Moment hierarchy for the transverse-field Ising antiferromagnet on the triangular lattice, h = 2

Spins 1/2 with Pauli matrices X, Y, Z sit on the infinite triangular lattice. Its 2D cell has one site (A), and A(1,0) is A shifted by (1,0) cells. Each cell's three bonds are equivalent, with J = 1: A–A(1,0), A–A(0,1), A–A(1,−1).
H = Σ J ZᵢZⱼ − h Σ Xᵢ counts each bond once, with h = 2. Bound the ground-state energy per site, e.

Bounds and proved ranges are rounded outwards (lower ends down, upper ends up). Gaps and percentages come from the printed numbers.

Let z be the mean of ⟨ZZ⟩ over the bonds and x that of ⟨X⟩ over the sites. Then e = 3z − 2x. Squares give a first bound. Products are symmetrized, so that anticommuting strings cancel, and a string outside H is bounded by ±1.
Call A site 0 and A(1,0), A(−1,0), A(0,1), A(0,−1), A(1,−1), A(−1,1) sites 1 to 6, with T₁ = Z₀Z₁+Z₀Z₂+Z₀Z₃+Z₀Z₄+Z₀Z₅+Z₀Z₆ and T₂ = X₀. For V = −1.36 − 0.22 T₁ + T₂,
  0 ≤ V² = 1.8496 + 0.5984 T₁ − 2.72 T₂ + 0.0484 T₁² − 0.44 T₁T₂ + T₂².
On average T₁ = 6z, T₂ = x, T₁² ≤ 24 + 12z, T₁T₂ = 0 and T₂² = 1, so 4.1712 z − 2.72 x ≥ −4.0112.
Multiplying by 0.7192 gives e ≥ −2.88486 + R, with the remainder R = 0.00008 z − 0.04378 x (rounded away from zero). Since z ≥ −1 and x ≤ 1, R ≥ −0.04386. So e ≥ −2.9288.

Any state bounds e from above. These repeat a unit along the given cell vectors, perhaps with commuting or disjoint gates on top, so that interval arithmetic can evaluate them on the infinite lattice.
optimized unit | repeated by | e ≤
three unentangled spins | (1,1) (1,−2) | −2.1111
three spins with 9 commuting gates exp(−iθSᶻSᶻ), one a bond, in local axes | (1,1) (1,−2) | −2.2368
one 16-site cluster | (3,2) (2,−4) | −2.2000
one 16-site cluster joined by three 4-site gates | (3,2) (2,−4) | −2.2506

The matrix ⟨P†Q⟩ over any list of operators is positive semidefinite in every state. A ground state averaged over symmetries keeps its energy, so entries can be equated under translations and 12 point operations, and many vanish or coincide by spin symmetries and time reversal. Optimizing over the remaining entries, or moments, is a semidefinite program, whose dual certificate is verified in interval arithmetic. The list is centred on A, with 1 included, and reach is the sum of an operator's sites' distances from the centre, in bonds. For example, with A, A(1,0), A(−1,0), A(0,1) as sites 0 to 3, the matrix's real part includes
P \ Q | Z₀ | Z₁ | Z₂ | Z₃ | iY₀
Z₀ | 1 | z | z | z | x
Z₁ | z | 1 | ⟨Z₁Z₂⟩ | z | 0
Z₂ | z | ⟨Z₁Z₂⟩ | 1 | ⟨Z₂Z₃⟩ | 0
Z₃ | z | z | ⟨Z₂Z₃⟩ | 1 | 0
iY₀ | x | 0 | 0 | 0 | 1

rung | operators added (how many) | moments | e ≥ | relative gap to −2.2506 | uncertified z, x | seconds
1 | X, Y, Z to reach 1 (21); H's own bond strings to reach 1 (6) | 13 | −2.4105 | 7.1% | −0.27, 0.80 | <0.1
2 | X, Y, Z to reach 3 (111); H's own bond strings to reach 5 (72) | 119 | −2.3143 | 2.8% | −0.24, 0.80 | 0.2
3 | other Pauli strings on bonds to reach 2 (96) | 297 | −2.2878 | 1.7% | −0.19, 0.85 | 0.4
4 | products of spins two steps apart to reach 2 (189) | 752 | −2.2824 | 1.4% | −0.18, 0.87 | 2
5 | X, Y, Z to reach 6 (381); H's own bond strings to reach 6 (90); other Pauli strings on bonds to reach 4 (336) | 2152 | −2.2767 | 1.2% | −0.17, 0.88 | 20
Three-spin products live on connected triples.

Starting from rung 4's −2.2824, each group of operators is either dropped or extended by one shell, and the extensions' gains were used to choose rung 5:
operators | e ≥ if dropped | next reach (how many) | moments | e ≥ if extended
X, Y, Z | −2.2995 | 4 (183) | 943 | −2.2799
H's own bond strings | −2.2864 | 6 (90) | 815 | −2.2823
other Pauli strings on bonds | −2.2953 | 3 (240) | 1100 | −2.2804
products of spins two steps apart | −2.2878 | 3 (405) | 1330 | −2.2812
three-spin products | absent | 2 (405) | 1565 | −2.2799
Dropping X, Y, Z costs most, 0.0171 or 54% of that rung's gap.

Rung 5 raises the −2.9288 worked out above to −2.2767, with a separate certificate that isn't printed. So −2.2767 ≤ e ≤ −2.2506, which is 0.1395 to 0.1656 below the unentangled state's −2.1111. Diagonalizing 16 sites with periods (4,−4) (2,2) gives an uncertified −2.2820, which the lower bound rules out for the infinite lattice. Minimizing and maximizing a mean under rung 4 and e ≤ −2.2506 bounds it too.
symmetry-averaged mean | rung 5, uncertified | best trial state | proved range
z | −0.173 | −0.145 | −0.249 to −0.118
x | 0.878 | 0.907 | 0.753 to 0.948
ZZ on A–A(1,1) (2 steps) | 0.137 | not run | 0.010 to 0.374
ZZ on A–A(2,0) (2 steps) | −0.022 | not run | −0.178 to 0.117
ZZ on A–A(2,1) (3 steps) | −0.050 | not run | −0.193 to 0.034
ZZ on A–A(3,0) (3 steps) | 0.057 | not run | −0.114 to 0.363
ZZ on A–A(2,2) (4 steps) | 0.058 | not run | not run

At other values of h, rung 4 and a state with commuting gates, its repeating unit and angles chosen afresh for each row, give these bounds, beside the rung's uncertified means:
h | e ≥ | e ≤ | relative gap | z | x | ZZ on A–A(1,1)
0.5 | −1.2332 | −1.2055 | 2.3% | −0.32 | 0.52 | 0.58
1 | −1.5242 | −1.4813 | 2.9% | −0.29 | 0.64 | 0.48
1.5 | −1.8741 | −1.8236 | 2.8% | −0.24 | 0.76 | 0.34
2.5 | −2.7312 | −2.7051 | 0.96% | −0.14 | 0.92 | 0.09
3 | −3.1979 | −3.1810 | 0.53% | −0.12 | 0.94 | 0.06
4 | −4.1549 | −4.1464 | 0.20% | −0.10 | 0.97 | 0.03